The best order of 7 unequal ions on a ring

7 classical particles move on a circle of radius 1: 2 of kind A (charge q = 2), 2 of kind B (charge q = 4), 2 of kind C (charge q = 6) and 1 of kind D (charge q = 9). A pair at chord distance r adds qq′/r. Find the order in the ground state, and enclose its energy E₀.

Bounds, including the cost of other orders, are rounded outwards (lower ones down, upper ones up), and the closest rival's energy down and its slack up. Percentages come from the printed bounds.

Clusters first. Each pair is best off diametrically opposite, which gives AA 1 × 2, AB 4 × 4, AC 4 × 6, AD 2 × 9, BB 1 × 8, BC 4 × 12, BD 2 × 18, CC 1 × 18, CD 2 × 27. So E₀ ≥ 224. The sum of a triple's three such pair energies has the minimum (certified as below) AAB 11.437 (×2), AAC 15.816 (×2), AAD 22.265 (×1), ABB 18.276 (×2), ABC 24.912 (×8), ABD 34.671 (×4), ACC 33.750 (×2), ACD 46.755 (×4), BBC 36.823 (×2), BBD 50.162 (×1), BCC 48.317 (×2), BCD 65.133 (×4), CCD 82.851 (×1). Each pair lies in 5 triples, and dividing the total by 5 gives E₀ ≥ 253.92. The 35 clusters of 4, divided by 10, give 277.71. The 21 clusters of 5, divided by 10, give 297.81.

In a fixed cyclic order a pair's angle θ stays between 0 and 2π, and with r = 2 sin(θ/2) its energy has a second derivative of at least (1/8)qq′. Under shifts δ with Σqδ = 0, the pairs' Taylor terms ½ × (1/8)qq′(δ − δ′)² add up to (33/16)Σqδ², as Σq = 33. So trial angles with net torques G (per radian) bound their whole order by E ≥ E_trial − Σ (4/33)G²/q. Take ACBBCAD at 0, 46.4, 101.4, 149.2, 204.2, 250.6, 305.3 degrees. For each later particle, a row gives the distance, the pair energy and the torque on that particle, each calculated from the angles.
A₁ | 0.788, 15.23067, 17.7679 | 1.548, 5.16903, 2.1154 | 1.928, 4.14897, 0.5714 | 1.956, 6.13633, −0.6578 | 1.632, 2.45057, −0.8675 | 0.919, 19.58971, −18.9366
C₂ | 0.923, 25.98817, 24.9614 | 1.563, 15.35468, 6.1287 | 1.963, 18.34315, 1.7994 | 1.956, 6.13633, −0.6578 | 1.544, 34.96597, −14.3863
B₃ | 0.81, 19.74618, 22.2799 | 1.563, 15.35468, 6.1287 | 1.928, 4.14897, 0.5714 | 1.957, 18.39872, −1.947
B₄ | 0.923, 25.98817, 24.9614 | 1.548, 5.16903, 2.1154 | 1.957, 18.39872, 1.947
C₅ | 0.788, 15.23067, 17.7679 | 1.544, 34.96597, 14.3863
A₆ | 0.919, 19.58971, 18.9366
particle | G | slack
A₁ | 0.0072 | 3.1×10⁻⁶
C₂ | −0.0775 | 0.00012
B₃ | 0.0438 | 5.8×10⁻⁵
B₄ | −0.0438 | 5.8×10⁻⁵
C₅ | 0.0775 | 0.00012
A₆ | −0.0072 | 3.1×10⁻⁶
D₇ | 0 | 0
The rows' pair energies sum to 52.72528 + 100.7883 + 57.64855 + 49.55592 + 50.19664 + 19.58971. The minimum for ACBBCAD is therefore in [330.50403, 330.50441].

trial for ACBBCAD | lower | upper | gap/E₀
equal spacing | 320 | 332 | 3.6%
equilibrium rounded to 5° | 329.80 | 330.60 | 0.24%
equilibrium rounded to 1° | 330.40 | 330.52 | 0.036%
equilibrium rounded to 0.1° | 330.50403 | 330.50441 | 0.00011%
Measured from the final upper bound, the cluster bounds leave 32%, 23%, 16% and 9.9%.

The closest rival, ABCBCAD, taken at 0, 39.2, 94.2, 149.6, 205, 251.5, 306.1, has the torques −0.015, −0.01, 0.038, −0.053, 0.125, −0.107, 0.022, so it can't go below its energy less its slack, 330.5332 − 0.0012 = 330.532. Certifying all 48 orders (up to rotation and reflection) at their equilibria, in interval arithmetic, took 0.08 s. The table has the lowest 14 and the highest two.
rank | order | spacings, each to the nearest degree | E, at least
1 | ACBBCAD | 46, 55, 48, 55, 46, 55, 55 | 330.50435
2 | ABCBCAD | 39, 55, 55, 55, 46, 55, 54 | 330.5331
3 | ACACBBD | 46, 45, 45, 55, 48, 65, 55 | 330.605
4 | ABBCCAD | 39, 47, 55, 63, 47, 55, 54 | 330.667
5 | ABCCBAD | 39, 55, 63, 55, 39, 54, 54 | 330.671
6 | ABCACBD | 39, 55, 45, 45, 56, 65, 54 | 330.674
7 | ABDACBC | 39, 65, 55, 46, 55, 55, 45 | 330.688
8 | ABCADBC | 38, 55, 46, 55, 65, 56, 45 | 330.757
9 | ABCBDAC | 38, 55, 56, 65, 55, 46, 45 | 330.760
10 | ABCCABD | 39, 55, 63, 45, 39, 65, 54 | 330.812
11 | ABDBCAC | 39, 65, 65, 56, 45, 45, 45 | 330.841
12 | ABBDACC | 38, 48, 65, 55, 47, 63, 45 | 330.843
13 | AACBCBD | 30, 45, 55, 55, 56, 65, 53 | 330.859
14 | AACCBBD | 30, 45, 63, 55, 48, 65, 53 | 330.910
47 | AABBCDC | 29, 37, 47, 55, 74, 74, 44 | 331.93
48 | AABCDCB | 29, 37, 55, 74, 74, 55, 37 | 332.13
The first equilibrium's energy is at most 330.50436. So 330.50435 ≤ E₀ ≤ 330.50436, and the ground state is ACBBCAD. Any inequivalent order costs at least 0.028 more, about 0.0085% of E₀.